Ising triangular-lattice fragment of five spins with a uniform cavity mode

With Pauli matrices X, Y, Z, and no cut-off on the quanta, whose energy is the unit,
H = h + a†a + gV(a + a†), g = 0.4,
h = 0.5(X₁ + X₂ + X₃ + X₄ + X₅) + Z₁Z₂ + Z₂Z₃ + Z₂Z₅ + Z₃Z₄ + Z₃Z₅,
V = Z₁ + Z₂ + Z₃ + Z₄ + Z₅.
Enclose the lowest energy E.

Bounds are rounded outwards (lower ones down, upper ones up). Gaps come from the printed numbers.

h has the lowest level −4.058. With |A|² = A†A, dropping |a + gV|² leaves h − 0.16V² ≥ −4.412, where
V² = 5 + 2(Z₁Z₂ + Z₁Z₃ + Z₁Z₄ + Z₁Z₅ + Z₂Z₃ + Z₂Z₄ + Z₂Z₅ + Z₃Z₄ + Z₃Z₅ + Z₄Z₅).
The bound ignores the commutators
C = [h, V] = −i(Y₁ + Y₂ + Y₃ + Y₄ + Y₅),
D = [V, C] = −2(X₁ + X₂ + X₃ + X₄ + X₅),
C†C = 5 + 2(Y₁Y₂ + Y₁Y₃ + Y₁Y₄ + Y₁Y₅ + Y₂Y₃ + Y₂Y₄ + Y₂Y₅ + Y₃Y₄ + Y₃Y₅ + Y₄Y₅).

Eigenstates have ⟨[H, Va]⟩ = ⟨(C − V)a − gV²⟩ = 0. Adding cg times this and its adjoint turns the square into |a + g(1 − c)V − gcC|², and leaves h − g²[(1 + c²)V² − c(1 − c)D + c²C†C]. Its lowest level, a lower bound on E for any c, is at least −4.325 at c = 0.1, −4.301 at 0.15, −4.292 at 0.2, −4.296 at 0.25 and −4.314 at 0.3 (near the best of eleven values tried, 20 ms in all). For c = 0.2 the operator is
h − 0.1664V² + 0.0256D − 0.0064C†C = −0.864 + 0.4488(X₁ + X₂ + X₃ + X₄ + X₅) − 0.0128(Y₁Y₂ + Y₁Y₃ + Y₁Y₄ + Y₁Y₅ + Y₂Y₃ + Y₂Y₄ + Y₂Y₅ + Y₃Y₄ + Y₃Y₅ + Y₄Y₅) + 0.6672(Z₁Z₂ + Z₂Z₃ + Z₂Z₅ + Z₃Z₄ + Z₃Z₅) − 0.3328(Z₁Z₃ + Z₁Z₄ + Z₁Z₅ + Z₂Z₄ + Z₄Z₅).

The adiabatic bound works with the coordinate q = (a + a†)/2 instead. The zero-point energy of an oscillator of frequency κ gives a†a ≥ (1 − κ²)q² − (1 − κ)/2, and what is left can be minimized at each q. The lowest level of h + 0.8qV is concave in q, so it lies above its chords, and its slope is at most 4 in size. At q = 0, ±0.4, …, ±2.4 it is at least −4.059, −4.211, −4.574, −5.088, −5.75, −6.536, −7.411. With κ = 0.55 the worst piece is −3.848 − 0.9075q + 0.6975q² − 0.225, at q ≈ 0.651, so E ≥ −4.369. A finer and wider grid gives −4.354 at κ = 0.55, and a coherent state at q = 0.2 gives E ≤ −4.059.

Ritz gives −4.177 with 1 quantum, −4.2032 with 2, −4.21179 with 4 and −4.2122348 with 8. From below, E ≥ x if every 32×32 pivot Fₙ = h + n − x − (n + 1)g²VFₙ₊₁⁻¹V is positive, where a completed square shows Fₙ ≥ n/2 for large n. With that and Ritz at 26 quanta, E is in [−4.2122352, −4.2122351] (60 ms). Relative to the shift from h's level (≈ 0.154) the gaps are 130% (square), 52% (commutator) and 92% (adiabatic).

uncertified means | h | V² | D | C†C
lowest level at c = 0 | −3.95 | 2.86 | 7.21 | 6.68
at c = 0.2 | −3.97 | 2.73 | 6.93 | 6.84
Ritz state, with ⟨a†a⟩ ≈ 0.14 | −3.93 | 2.42 | 6.42 | 7.88

As g varies, with the lower bounds on the left:
g | square | commutator (c) | adiabatic (κ) | E | coherent state
0.1 | −4.077 | −4.070 (0.2) | −4.079 (0.97) | [−4.066, −4.065] | −4.058
0.2 | −4.133 | −4.106 (0.2) | −4.128 (0.88) | [−4.090, −4.089] | −4.058
0.3 | −4.236 | −4.173 (0.2) | −4.218 (0.7) | [−4.134, −4.133] | −4.058
0.4 | −4.412 | −4.292 (0.2) | −4.354 (0.55) | [−4.213, −4.212] | −4.059
0.6 | −5.457 | −5.260 (0.15) | −5.356 (0.05) | [−5.007, −5.006] | −4.870
0.8 | −11.220 | −11.205 (0.03) | −11.649 (0) | [−11.155, −11.154] | −11.147